The ground-state spin of Fe₇Mo as a sulfide-bridged trigonal prism with both ends capped

Sites 1, 2, 3, 4 are Fe³⁺ (s = 5/2); sites 5, 6, 7 are Fe²⁺ (s = 2); site 8 is Mo³⁺ (s = 3/2). H = Σ J Sᵢ·Sⱼ over 15 bonds (model values, cm⁻¹):
J = 300 on 1–2, 1–3, 1–4, 2–3, 2–4, 3–4
J = 200 on 5–8, 6–8, 7–8
J = 100 on 2–5, 3–6, 4–7, 5–6, 5–7, 6–7
Without diagonalizing, which total spin from 1/2 to 35/2 has the least energy E(S)? M is the total Sᶻ.

Bounds, including those in the coupled state's steps, are rounded outwards (lower ones down, upper ones up) unless marked “about”. Differences and the percentage come from the printed bounds.

Lieb–Mattis fails on the loop 1–2–3–1, with its 3 antiferromagnetic bonds. A best collinear state turns 3, 4, 5, 8 down and frustrates 1–2, 3–4, 5–8, 6–7, for an energy −15750 + 2×4750 = −6250 and |M| = 1/2.

S(A) sums the spins on the sites A, and a ⊗ b → c gives the sizes of two spins and of their sum. In a coupled state Sᵢ acts as gᵢS(A) (projection theorem), with g = 1 at first. Joining A to B adds the energy K times the product S(A)·S(B), where K = Σ J gᵢgⱼ over the bonds between them:
  Align S(2,4) to 5: g = 1/2, inner bonds 300×6.25 = 1875.
  Align S(5,7) to 4: g = 1/2, inner bonds 100×4 = 400.
  S(5,7) with S₈, 4 ⊗ 3/2 → 5/2: product (8.75 − 20 − 3.75)/2 = −7.5, K = 2×200×(1/2) = 200, energy −1500; g scales by (20 − 7.5)/8.75 = 10/7 and −3/7.
  S₃ with S(5,7,8), 5/2 ⊗ 5/2 → 5: product (30 − 8.75 − 8.75)/2 = 6.25, K = 0, energy 0; g scales by 1/2 and 1/2.
  S(3,5,7,8) with S₆, 5 ⊗ 2 → 3: product (12 − 30 − 6)/2 = −12, K = 100×(1/2) + 2×100×(5/14) + 200×(−3/14) = 550/7, energy −6600/7; g scales by (30 − 12)/12 = 3/2 and −1/2.
  S₁ with S(3,5,6,7,8), 5/2 ⊗ 3 → 11/2: product (35.75 − 8.75 − 12)/2 = 7.5, K = 300×(3/4) = 225, energy 1687.5; g scales by (8.75 + 7.5)/35.75 = 5/11 and 6/11.
  S(1,3,5,6,7,8) with S(2,4), 11/2 ⊗ 5 → 1/2: product (0.75 − 35.75 − 30)/2 = −32.5, K = 2×300×(5/11)×(1/2) + 2×300×(9/22)×(1/2) + 2×100×(45/154)×(1/2) = 22200/77, energy < −9370.1.
So min E ≤ 1875 + 400 − 1500 − 6600/7 + 1687.5 − 9370.1 < −7850.4, with S = 1/2. A matrix-product state certifies E(1/2) ≤ −8023.1. Any sector with a lower bound above that is out.

Split H − 675M into solvable pieces, whose minima add up to a lower bound. M′ is a piece's own M:
  100 S₂·S₅ − 150M′ is least at 5/2 ⊗ 2 → 1/2: 100×(−7) − 150×(1/2) = −775; likewise S₃·S₆ and S₄·S₇
  50 S₈·S(5,6,7) is least at 3/2 ⊗ 6 → 9/2: 50×(−10.5) = −525
  25 S(5,6,8)² − 150M′ is least at spin 5/2: 25×8.75 − 150×(5/2) = −156.25; likewise S(5,7,8)² and S(6,7,8)²
  150 S(1,2,3,4)² − 525M′ is least at spin 1: 150×2 − 525×1 = −225
  25 S(5,6,7,8)² − 225M′ is least at spin 7/2: 25×15.75 − 225×(7/2) = −393.75
Bonds in several pieces get their full J: 2×50 = 100 on 5–6; 4×50 = 200 on 5–8 (and bonds equivalent by symmetry). The pieces' fields total 525 on 1; 525 + 150 = 675 on 2, 3, 4; 225 + 3×150 = 675 on 5, 6, 7, 8. The field missing on single spins costs at most 150×(5/2) = 375. Subtract the squares' s(s+1) terms, 6975. The sum is −3×775 − 525 − 3×156.25 − 225 − 393.75 − 375 − 6975 = −11287.5, so at M = S, E(S) ≥ −11287.5 + 675S. That reaches −8023.1 at S ≈ 4.84, and excludes S ≥ 11/2.

A moment bound minimizes ⟨H⟩ requiring only ⟨O†O⟩ ≥ 0 for spin polynomials O of a given degree (at degree 3, scalars and vectors on connected sites), and that S² acts as S(S+1) in the moments used. Optimality adds two facts about a sector's lowest state: ⟨[H, Sᵢ·Sⱼ×Sₖ]⟩ = 0, and ⟨[O, [H, O]]⟩ ≥ 0 for O = Σ c Sᵢ·Sⱼ. Certified bounds on E(S) (costs are for S = 1/2), with a dash where one wasn't run:
S | multiplets | degree 1 (9 moments, <0.1 s) ≥ | degree 2 (100, 0.1 s) ≥ | + optimality (100, 0.4 s) ≥ | + degree 3 (556, 2 s) ≥ | trial ≤
1/2 | 2740 | −9027.0 | −8147.9 | −8135.1 | −8064.0 | −8023.1
3/2 | 5116 | −9024.0 | −8108.0 | −8089.6 | −8000.2 | −7960.0
5/2 | 6840 | −8887.0 | −7933.9 | – | – | –
7/2 | 7754 | −8613.5 | −7622.8 | – | – | –
9/2 | 7850 | −8191.7 | −7160.8 | – | – | –
The spins not listed are already excluded.

Degree 1 removes none; degree 2 removes S = 5/2, 7/2 and 9/2; optimality removes none; degree 3 removes S = 3/2. E(1/2) is enclosed to 40.9 cm⁻¹ (0.51% of 8023.1). So the ground state has S = 1/2, as the collinear state suggests. The lowest level of another spin lies between −8000.2 + 8023.1 = 22.9 and −7960 + 8064 = 104 cm⁻¹ higher. In H − hM, no higher spin crosses before h = 22.9 cm⁻¹, about 25 T at g = 2 (0.9337 cm⁻¹ per tesla).

Uncertified, symmetrized ⟨Sᵢ·Sⱼ⟩ at S = 1/2 in the last relaxation (trial state in brackets), for one bond of each symmetry class: −3.11 (−3.01) on 1–2, −2.37 (−2.46) on 2–3, −5.63 (−5.57) on 2–5, −1.49 (−1.56) on 5–6, −1.66 (−1.60) on 5–8.